The ground-state spin of spins 1 and 5/2 on a trivalent cage of 3 quadrilaterals and 6 pentagons

Sites 1, 2, 4, 5, 6, 7, 9…14 have spin s = 5/2; sites 3, 8 have spin s = 1. H = Σ J Sᵢ·Sⱼ over 21 bonds:
J = 4 on 1–2, 1–7, 1–13, 2–6, 4–5, 4–10, 5–6, 5–9, 6–7, 9–10, 10–11, 11–12, 11–14, 12–13, 13–14
J = 1 on 2–3, 3–4, 3–14, 7–8, 8–9, 8–12
Without diagonalizing, which total spin from 0 to 32 has the least energy E(S)? M is the total Sᶻ.

Bounds are rounded outwards (lower ones down, upper ones up). Differences and the percentage come from the printed bounds.

Lieb–Mattis fails on the loop 1–2–3–14–13–1, with its 5 antiferromagnetic bonds. A best collinear state turns 2, 4, 7, 9, 11, 13 down and frustrates 3–14, 5–6, 8–12, for an energy −390 + 2×30 = −330 and |M| = 2. A matrix-product state certifies E(2) ≤ −404.52. Any sector with a lower bound above that is out.

Split H − 15M into solvable pieces, whose minima add up to a lower bound. S(A) sums the spins on the sites A, and a ⊗ b → c gives the sizes of two spins and of their sum. M′ is a piece's own M:
  4 S₁·S₁₃ − 3M′ is least at 5/2 ⊗ 5/2 → 0: 4×(−8.75) − 3×0 = −35; likewise S₅·S₆ and S₁₀·S₁₁
  S₂·S₃ − 3M′ is least at 5/2 ⊗ 1 → 5/2: −1 − 3×(5/2) = −8.5; likewise S₃·S₄, S₃·S₁₄, S₇·S₈, S₈·S₉ and S₈·S₁₂
  4 S(1,6)·S(2,7) − 12M′ is least at 5 ⊗ 5 → 2: 4×(−27) − 12×2 = −132; likewise S(4,9)·S(5,10) and S(11,13)·S(12,14)
The pieces' fields total 12 + 3 = 15 on 1, 2, 4, 5, 6, 7, 9…14; 3×3 = 9 on 3, 8. The field missing on single spins costs at most 2×6×1 = 12. The sum is −3×35 − 6×8.5 − 3×132 − 12 = −564, so at M = S, E(S) ≥ −564 + 15S. That reaches −404.52 at S ≈ 10.63, and excludes S ≥ 11.

A moment bound minimizes ⟨H⟩ requiring only ⟨O†O⟩ ≥ 0 for spin polynomials O of a given degree (at degree 3, scalars and vectors on connected sites), and that S² acts as S(S+1) in the moments used. Optimality adds two facts about a sector's lowest state: ⟨[H, Sᵢ·Sⱼ×Sₖ]⟩ = 0, and ⟨[O, [H, O]]⟩ ≥ 0 for O = Σ c Sᵢ·Sⱼ. Certified bounds on E(S) (costs are for S = 2), with a dash where one wasn't run:
S | multiplets | degree 1 (14 moments, <0.1 s) ≥ | degree 2 (426, 0.6 s) ≥ | + optimality (426, 0.7 s) ≥ | + degree 3 (1599, 5 s) ≥ | trial ≤
0 | 1.7×10⁷ | −497.41 | −407.29 | −406.67 | −404.99 | −404.41
1 | 4.9×10⁷ | −498.28 | −407.78 | −407.25 | −405.53 | −404.42
2 | 7.7×10⁷ | −497.97 | −407.22 | −406.69 | −405.06 | −404.52
3 | 1.0×10⁸ | −496.31 | −404.93 | −404.30 | −402.74 | −401.33
4 | 1.2×10⁸ | −493.35 | −401.38 | – | – | –
5 | 1.3×10⁸ | −489.10 | −396.54 | – | – | –
6 | 1.3×10⁸ | −483.54 | −390.32 | – | – | –
7 | 1.2×10⁸ | −476.65 | −382.67 | – | – | –
8 | 1.1×10⁸ | −468.40 | −373.50 | – | – | –
9 | 9.9×10⁷ | −458.74 | −362.74 | – | – | –
10 | 8.4×10⁷ | −447.63 | −350.31 | – | – | –
The spins not listed are already excluded.

Degree 1 removes none; degree 2 removes S = 4 to 10; optimality removes S = 3; degree 3 removes none. E(2) is enclosed to 0.54 (0.13% of 404.52). The bounds don't decide among S = 0, 1 and 2. The trial energy for S = 1 is 0.1 above that for 2, and E(1) is enclosed to 1.11.

Uncertified mean ⟨Sᶻᵢ⟩ at M = S = 2 in the last relaxation (trial state in brackets): 0.12 (0.11) on {1,5,6,10,11,13}, −0.12 (−0.11) on {2,4,7,9,12,14}, 0.99 (0.99) on {3,8}. Over all sites they add up to M, apart from rounding.